Combining N-representability conditions on a budget: 10 electrons in 8 orbitals of CuCl(CO)

CuCl(CO), bent to 120°. It lies in the xy plane. Bond lengths in Å: C–O 1.15. We keep 10 electrons in 8 localized RHF/def2-SVP orbitals, and freeze the other 50. Filled in the mean field: 1 = sp(C), 2 = π(C–O), 3 = πz(C–O), 4 = d(Cu), 5 = d′(Cu). Empty: 6 = πz*(C–O), 7 = π*(C–O), 8 = s(Cu).

H = Σ h_pq E_pq + ½ Σ (pq|rs)(E_pq E_rs − δ_qr E_ps), where E_pq = a_p†a_q + b_p†b_q, and a and b annihilate up and down electrons. Our bounds are for this finite model, defined by these rounded integrals, with h_pq = h_qp, (pq|rs) = (qp|rs) = (rs|pq) and all others zero. Repulsion integrals under 8 were replaced by their mean field. All energies are in millihartree.
h11 = −4331, h22 = −4025, h33 = −4027, h44 = −4979, h55 = −4981, h66 = −3810, h77 = −3819, h88 = −2597, h12 = −3, h14 = 90, h18 = 270, h24 = −26, h27 = −59, h35 = 7, h36 = −60, h47 = 103, h48 = 203, h56 = −192, h78 = −21
(11|11) = 642, (11|22) = 364, (11|33) = 366, (11|44) = 377, (11|55) = 386, (11|66) = 502, (11|77) = 501, (11|88) = 292, (22|22) = 647, (22|33) = 590, (22|44) = 205, (22|55) = 210, (22|66) = 486, (22|77) = 514, (22|88) = 189, (33|33) = 643, (33|44) = 206, (33|55) = 211, (33|66) = 519, (33|77) = 481, (33|88) = 189, (44|44) = 997, (44|55) = 933, (44|66) = 289, (44|77) = 294, (44|88) = 370, (55|55) = 975, (55|66) = 299, (55|77) = 299, (55|88) = 367, (66|66) = 558, (66|77) = 510, (66|88) = 240, (77|77) = 553, (77|88) = 241, (88|88) = 279
(12|12) = 15, (13|13) = 16, (15|15) = 10, (16|16) = 68, (17|17) = 67, (18|18) = 34, (23|23) = 28, (26|26) = 13, (27|27) = 136, (36|36) = 139, (37|37) = 13, (45|45) = 27, (47|47) = 11, (48|48) = 14, (56|56) = 31, (67|67) = 23
(11|14) = −26, (11|18) = −95, (11|24) = 9, (11|27) = 100, (11|35) = −16, (11|36) = 102, (11|47) = 14, (11|56) = −27, (22|18) = −44, (22|27) = −114, (22|36) = −98, (22|47) = 22, (22|56) = −36, (33|18) = −44, (33|27) = −95, (33|35) = 9, (33|36) = −113, (33|47) = 19, (33|56) = −40, (44|24) = −8, (44|27) = 46, (44|35) = 12, (44|36) = 46, (44|47) = −71, (44|48) = −68, (44|56) = 119, (55|27) = 46, (55|35) = 13, (55|36) = 48, (55|47) = −62, (55|48) = −64, (55|56) = 125, (66|14) = −13, (66|18) = −74, (66|27) = 13, (66|36) = 21, (66|47) = 17, (66|56) = −38, (77|14) = −15, (77|18) = −73, (77|27) = 23, (77|36) = 15, (77|47) = 20, (77|56) = −31, (88|27) = 34, (88|36) = 35, (88|47) = −11, (88|48) = −11, (88|56) = 21
(12|17) = 30, (13|15) = −9, (13|16) = 31, (14|17) = 11, (14|18) = 8, (15|16) = −20, (16|68) = −15, (17|78) = −15, (18|27) = −22, (18|36) = −23, (18|56) = 13, (23|26) = −8, (23|37) = −8, (23|67) = 17, (24|27) = 8, (26|37) = 13, (27|35) = −12, (27|36) = 111, (35|36) = −15, (47|56) = −15, (48|56) = −13

What is the best lower bound on the energy E of the lowest singlet that we can find, if the conditions that we add to P, Q and G may cost 8000 in all? The variational 2-RDM (two-electron reduced density matrix) lower bound, or bootstrap, is a semidefinite program. Its unknowns are the one- and two-body moments (expectation values), and it minimizes ⟨H⟩ under conditions that the true state meets. The moments that it finds, the minimizer, need not be those of any state. They can be taken real, and averaged over spin rotations and the changes of orbitals' signs that leave H unchanged. We start with the sum rules ⟨N⟩ = 10, ⟨E_pq N⟩ = 10⟨E_pq⟩ and ⟨S²⟩ = 0, and with ⟨O†O⟩ ≥ 0 for every O that removes two electrons (the P condition), adds two (Q) or moves one (G).

For orbital 1, say, α1 = a1†a1, β1 = b1†b1, α1′ = 1 − α1, n1 = E11, m1 = 2 − n1, S1 is its spin, and z1 and s1 project on zero and single occupation. A configuration lists the number of electrons in each orbital. The upper bound comes from a trial state, here the lowest singlet eigenvector, at −25658.714. Its main configurations, with their weights rounded down, are 22222000 93.7%, 21122110 2.1%, 22022200 1.2%, 20222020 1.1%, 02222200 0.31%, 02222020 0.30%. Numbers are computed in floating point unless they are called proved. Proved bounds are rounded outwards. Unproved energies and gains can be off by 1 in their last digit, as we round them so that they add up. Working uses the printed numbers, an expectation value given without working uses the unrounded moments, and a 0 may be a small number rounded.

P, Q and G give −25665.751, which leaves a gap of 7.037. We show a few of the moments, rounded, in units of 10⁻⁴. We mostly pick ones that differ a lot from the trial state's, or that a test below depends on.
moment | meaning | trial state | minimizer
n8 | electrons in s(Cu) | 47 | 143
z1 | sp(C) empty | 72 | 106
m2n7 | holes in π(C–O) times electrons in π*(C–O) | 766 | 952
n7n8 | electrons in π*(C–O) times electrons in s(Cu) | 11 | 196
S1·S3 | spin correlation of sp(C) and πz(C–O) | −1 | −11
S1·S6 | spin correlation of sp(C) and πz*(C–O) | 1 | 20
E72² | a pair from π(C–O) to π*(C–O) | −2116 | −2419
Against the trial state, the minimizer changes the terms of H that move no electrons by +9.52. Among the others, it saves most on moving a pair from π(C–O) to π*(C–O) (−4.12), then a pair from πz(C–O) to πz*(C–O) (−3.95), then a pair from sp(C) to π*(C–O) (−1.69).
With K = n6 + n7 + n8 electrons excited, ⟨K(K − 1)⟩/⟨K⟩ would be 1 for double excitations alone. It is 1.06 in the trial state and 1.71 in the minimizer, whose excitations come in larger bunches.

Erdahl's T1 condition is ⟨O†O + OO†⟩ ≥ 0 for any sum O of products of three annihilators. The three-body terms cancel. T2 is like T1, but for products of a creator followed by two annihilators. The negative eigenvalues of the whole T1 matrix, over spin orbitals, add up to −1292 in those units, with most weight on products of the orbitals 167 (10%), 158 (5%), 366 (5%) and 277 (4%). Those of T2 add up to −9361, led by 3†17 (2%), 1†23 (2%), 2†16 (2%) and 1†36 (2%).

To find the numbered tests, we scan thousands of simple inequalities at the minimizer, and pick a few that it breaks, favouring short ones with a large estimated gain.

(1) W = S1·S8 − S1·S6 vanishes unless sp(C) has an unpaired electron. If only orbital 8 has one too, W ≥ −¾, and if only 6 has, W ≥ −¼. If both have, W is 0 in the quartet and ±½√3 in the doublets. So, rounding down, W ≥ −⅞ s1.
⟨⅞ s1 + S1·S8 − S1·S6⟩ = ⅞(18) + (−18) − 20 = −22.25, which is impossible. The trial state gives 3.1.

(2) The spin of sp(C) can't pair fully with π(C–O), πz(C–O), d′(Cu) and s(Cu) at once. They have spin j ≤ 2, and its product with a spin ½ is at least −(j + 1)/2. So S1·(S2 + S3 + S5 + S8) ≥ −(3/2) s1.
⟨(3/2) s1 + S1·S2 + S1·S3 + S1·S5 + S1·S8⟩ = (3/2)(18) + (−11) + (−11) + (−8) + (−18) = −21, which is impossible. The trial state gives 19.2. Mixing in 21/40.2 ≈ 52% of the trial state would repair it, so alone it can close at most that much of the gap.

(3) The spin of πz*(C–O) can couple to sp(C) only while that holds one electron, and S1·S6 is −¾ in a singlet and ¼ in a triplet. So S1·S6 ≤ ¼ s1.
⟨¼ s1 − S1·S6⟩ = ¼(18) − 20 = −15.5, which is impossible. The trial state gives 5.7.

(4) X = α6 + α7 − α2′ − α3′ takes integer values, so X(X − 1) ≥ 0.
⟨½X(X − 1)⟩ = ⟨α2′ + α3′ + α2′α3′ − α2′α6 − α2′α7 − α3′α6 − α3′α7 + α6α7⟩ = 291 + 293 + 40 − 74 − 291 − 293 − 73 + 93 = −14, which is impossible. The trial state gives 1.3.

T2′ extends T2 by letting each of its two squares add its own single annihilators, on any of the same orbitals, to O. Braces limit O to some orbitals. Three sets in braces give the orbitals for each of O's three factors. We can ask that a few orbitals have a positive reduced density matrix, with only the electron numbers and spins that the other orbitals can complete. Its higher moments are new unknowns, shared with any other condition on those orbitals.
A condition's cost is its number of Lagrange multipliers: one for an equation or inequality, and r(r + 1)/2 for each spin block with r rows, which makes 6304 for P, Q and G. Its least eigenvalue is that of its matrix at the current minimizer, in the moments' units, with a row for each distinct product of operators. Its gain is the rise in the bound when we add it and solve again. A density matrix has a row for each allowed state. Higher moments are chosen to make the least eigenvalue as large as possible, even where kept conditions share them.
These are the candidates, each tried on its own. Some come from the tests. The others are of types drawn at random, with any orbitals picked from many choices for a large estimated gain, at this minimizer or at the one with another candidate added.
condition | cost | least eigenvalue | gain
(a) (2) alone | 1 | – | 0.164
(b) T2′ on {1,6,8} | 606 | −30 | 0.262
(c) density matrix of {2,3,6,7} | 902 | −1.2 | 2.229
(d) density matrix of {1,6,7,8} | 902 | −1.4 | 1.754
(e) density matrix of {1,4,5,8} | 902 | −0.32 | 0.787
(f) T1 on {1,2,6,7}{1,3,6,8}{2,3,6,7,8} | 2421 | −57 | 1.603
(g) T2 on {1,8}†{1,2,6}{1,3,5,6,7,8} | 2545 | −37 | 0.981
(h) T1 on {1,2,3,6,7,8} | 2695 | −67 | 1.731

Do the gains add? We try some pairs.
conditions | cost | sum of their gains | gain together
(a) and (b) | 607 | 0.426 | 0.316
(a) and (c) | 903 | 2.393 | 2.331
(a) and (g) | 2546 | 1.145 | 0.981
(b) and (d) | 1508 | 2.016 | 1.754
(b) and (e) | 1508 | 1.049 | 0.913
(b) and (h) | 3301 | 1.993 | 2.021
(c) and (d) | 1804 | 3.983 | 3.510
(c) and (e) | 1804 | 3.016 | 2.543
(c) and (g) | 3447 | 3.210 | 3.245
(c) and (h) | 3597 | 3.960 | 3.154
(d) and (g) | 3447 | 2.735 | 1.834
(e) and (f) | 3323 | 2.390 | 2.460
Of these pairs, (d) and (g) overlap most, by 0.901. (e) and (f) help each other most, by 0.070.

These are all the combinations that fit the budget and leave no room for another candidate.
conditions | cost | sum of their gains | gain together
(a), (b), (c), (d), (e) and (f) | 5734 | 6.799 | 3.844
(a), (b), (c), (d), (e) and (g) | 5858 | 6.177 | 3.844
(a), (b), (c), (d), (e) and (h) | 6008 | 6.927 | 3.861
(a), (b), (c), (d), (f) and (g) | 7377 | 6.993 | 3.701
(a), (b), (c), (d), (f) and (h) | 7527 | 7.743 | 3.696
(a), (b), (c), (d), (g) and (h) | 7651 | 7.121 | 3.719
(a), (b), (c), (e), (f) and (g) | 7377 | 6.026 | 3.567
(a), (b), (c), (e), (f) and (h) | 7527 | 6.776 | 3.515
(a), (b), (c), (e), (g) and (h) | 7651 | 6.154 | 3.600
(a), (b), (d), (e), (f) and (g) | 7377 | 5.551 | 3.185
(a), (b), (d), (e), (f) and (h) | 7527 | 6.301 | 3.195
(a), (b), (d), (e), (g) and (h) | 7651 | 5.679 | 3.228
(a), (c), (d), (e), (f) and (g) | 7673 | 7.518 | 3.886
(a), (c), (d), (e), (f) and (h) | 7823 | 8.268 | 3.861
(a), (c), (d), (e), (g) and (h) | 7947 | 7.646 | 3.900
(a), (f), (g) and (h) | 7662 | 4.479 | 2.261
We keep (a), (c), (d), (e), (g) and (h). Adding up the separate gains would have chosen (a), (c), (d), (e), (f) and (h), and lost 0.039.

The gap is now 3.137. What is still wrong with the minimizer?
moment | meaning | trial state | minimizer
n8 | electrons in s(Cu) | 47 | 91
n6n8 | electrons in πz*(C–O) times electrons in s(Cu) | 24 | 94
n7n8 | electrons in π*(C–O) times electrons in s(Cu) | 11 | 90
E72² | a pair from π(C–O) to π*(C–O) | −2116 | −2210
E72E63 | electrons from π(C–O) to π*(C–O) and from πz(C–O) to πz*(C–O) | −2780 | −2846
Against the trial state, the minimizer changes the terms of H that move no electrons by +6.37. Among the others, it saves most on moving two electrons from π(C–O) and πz(C–O) to πz*(C–O) and π*(C–O) (−1.51), then a pair from π(C–O) to π*(C–O) (−1.29), then a pair from πz(C–O) to πz*(C–O) (−1.15).
⟨K(K − 1)⟩/⟨K⟩ is 1.25, against 1.06 in the trial state.

The negative eigenvalues of T1 add up to −306, led by 167 (12%), 367 (9%), 358 (7%) and 267 (6%). Those of T2 add up to −2542, led by 8†67 (3%), 6†38 (3%), 7†28 (3%) and 6†58 (3%).

Leaving out each addition in turn would lose 0.000, 0.672, 0.304, 0.181, 0.039 and 0.056. So (2) could now be dropped. For comparison, P, Q and G would leave 4.201 with all of T1 at a cost of 15792, or 0.435 with all of T2′ at a cost of 164856.

For the conditions that we kept, the Lagrange multipliers write H as a constant plus terms with nonnegative expectation values (a sum-of-squares certificate, too long to print). Rounding them and the trial state, checking in exact arithmetic and rounding the result outwards proves −25661.852 ≤ E ≤ −25658.713.
Evaluating the certificate in the trial state shows where the remaining gap is, rounded so as to add up: 0.080 in P, 0.434 in Q, 1.608 in G, 0.429 in the density matrix of {2,3,6,7}, 0.169 in the density matrix of {1,6,7,8}, 0.172 in the density matrix of {1,4,5,8}, 0.061 in T2 on {1,8}†{1,2,6}{1,3,5,6,7,8} and 0.184 in T1 on {1,2,3,6,7,8}. The other condition has under 0.001.